Closed-walk bounds for the Γ-matrix Kitaev model on a 4/9-depleted body-centred cubic lattice, K = (3, 2, 3, 1)

Spins 3/2, each with five anticommuting Hermitian matrices Γ that square to 1, sit on an infinite body-centred cubic lattice with 4/9 of its sites removed. Its 3D cell has five sites (A1, A2, B1, B2, C), and A2(1,1,0) is A2 shifted by (1,1,0) cells. Each cell's nine bonds form four symmetry classes:
class 1, K₁ = 3: A1–A2(1,1,0) (making dimers)
class 2, K₂ = 2: A1–B1, A1–B1(1,0,0), A2–B2, A2–B2(−1,0,0) (making chains)
class 3, K₃ = 3: A1–B2, A2–B1 (making dimers)
class 4, K₄ = 1: B1–C(0,1,−1), B2–C (making three-site paths)
A site uses a different Γ for each of its bonds in H = Σ K ΓᵢΓⱼ. Bound the ground-state energy per site, e, without assuming a flux sector.

Bounds are rounded outwards (lower ones down, upper ones up), and any percentage after “over” down. Gaps come from the printed bounds.

Kitaev's mapping turns H into free Majorana fermions with conserved bond signs uᵢⱼ = −uⱼᵢ = ±1. For the best signs, e = −⟨|ε|⟩/2, averaged over the eigenvalues ε of Mᵢⱼ = iKuᵢⱼ. Row sums show |ε| ≤ 10. The moments μₙ = ⟨εⁿ⟩ count closed walks, and odd loops cancel against their reverses. Let w₁, w₂, w₃, w₄, w₅, w₆, w₇ be the mean product of iu around these loops, from −1 (π flux) to 1:
w₁: A1–B1–A2–B2, two squares a cell
w₂: A1–B1–A2–B2–A2(1,0,0)–B1(1,0,0), two hexagons a cell
w₃: A1–B1(1,0,0)–A1(1,0,0)–A2(2,1,0)–B2(1,1,0)–A2(1,1,0), one hexagon a cell
w₄: A1–B2–A2(1,0,0)–B1(1,0,0)–A1(1,0,0)–A2(2,1,0)–B2(1,1,0)–A2(1,1,0), four octagons a cell
w₅: A1–B2–A2(1,0,0)–B2(1,0,0)–A1(1,0,0)–A2(2,1,0)–B2(1,1,0)–A2(1,1,0), two octagons a cell
w₆: A1–B1–A2–B2–A2(1,0,0)–B2(1,0,0)–A1(1,0,0)–B1(1,0,0), two octagons a cell
w₇: A1–B1–C(0,1,−1)–B2(0,1,−1)–A2(1,1,−1)–B2(1,1,−1)–C(1,1,−1)–B1(1,0,0), one octagon a cell
With ΣK² = 26 at A1, 18 at B1 and 2 at C,
  μ₂ = 18
  μ₄ = 678 + (576/5)w₁
  μ₆ = 30132 + (53568/5)w₁ + (3456/5)w₂ + (1728/5)w₃
  μ₈ = 7248798/5 + (3940992/5)w₁ + (493056/5)w₂ + (244224/5)w₃ + (82944/5)w₄ + (41472/5)w₅ + (18432/5)w₆ + (256/5)w₇

Cauchy–Schwarz gives e ≥ −√μ₂/2 ≥ −2.1214. An even polynomial that touches t = |ε| from above at 5/2 and 6 uses more:
  314100 + 76981t² − 1592t⁴ + 16t⁶ − 294780t = (2t − 5)²(t − 6)²(349 + 68t + 4t²) ≥ 0.
Averaging gives 294780⟨|ε|⟩ ≤ 1102494 − (59904/5)w₁ + (55296/5)w₂ + (27648/5)w₃, which is at most 5655318/5, at w₁ = −1, w₂ = 1 and w₃ = 1. So e ≥ −942553/491300 > −1.9185.

For a trial sector, take u = 1 along each bond as listed, but −1 on A1–B2 and A2(0,0,1)–B1(0,0,1), repeated by (1,0,0), (0,1,1) and (0,1,−1). Then w₁ = −1, w₂ = 1, w₃ = 1, w₄ = −1, w₅ = 1, w₆ = −1 and w₇ = 1, and this sector has μ₄ = 2814/5 and μ₆ = 102276/5. Hölder's inequality gives e ≤ −√(μ₂³/μ₄)/2 ≤ −1.6095, and polynomials under |ε| of degree 8, 12 and 32 give −1.7550, −1.7867 and −1.8020. An uncertified band sum is −1.8173.

Any even polynomial above |ε| on [0, 10] bounds e from below once every loop is given its worst flux. A linear program picks one of each degree, and Sturm's theorem checks it. The last two columns describe the uncertified optimum, and like the gap they use the loop relations.
degree | loop types | e ≥ | with loop relations | relative gap to −1.8020 | touches at t | w₁, w₂, w₃, w₄
2 | 0 | −2.1214 | −2.1214 | 18% | 4.2 | –
4 | 1 | −2.0471 | −2.0471 | 14% | 3.9, 10.0 | −1
6 | 3 | −1.9178 | −1.9178 | 6.4% | 2.4, 6.1 | −1, 1, 1
8 | 7 | −1.9133 | −1.9087 | 5.9% | 2.3, 6.0, 10.0 | −1, 1, 1, −1
10 | 22 | −1.9038 | −1.8789 | 4.3% | 1.8, 5.0, 6.7 | −0.95, 1, 0.56, −0.51
12 | 72 | −1.9020 | −1.8720 | 3.9% | 1.6, 4.5, 6.5, 10.0 | −0.97, 1, 0.61, −0.59
14 | 286 | −1.8994 | −1.8597 | 3.2% | 1.2, 4.0, 6.2, 7.4 | −0.98, 1, 1, −0.98
Loops of types 1 and 4 merge into one of type 5, whose sign is their product. That relation requires −w₁ − w₄ − w₅ ≤ 1. Without the relations, the optimum at degree 8 has w₁ = −1, w₄ = −1 and w₅ = −1, which makes the left side 3.

The best lower bound is the table's entry for degree 14 with loop relations, from a separate polynomial that isn't printed. So −1.8597 ≤ e ≤ −1.8020. At degree 14 with the loop relations, w₁ ≥ −0.17 would force e ≥ −1.8013, so over 58% of those squares have π flux; and w₂ ≤ −0.49 would force e ≥ −1.8013, so over 25% of those hexagons have zero flux. The 0.0577 between the bounds is too wide for this energy argument to fix the sign of w₂ or w₃. Only w₁, w₂ and w₃ were tested in this way.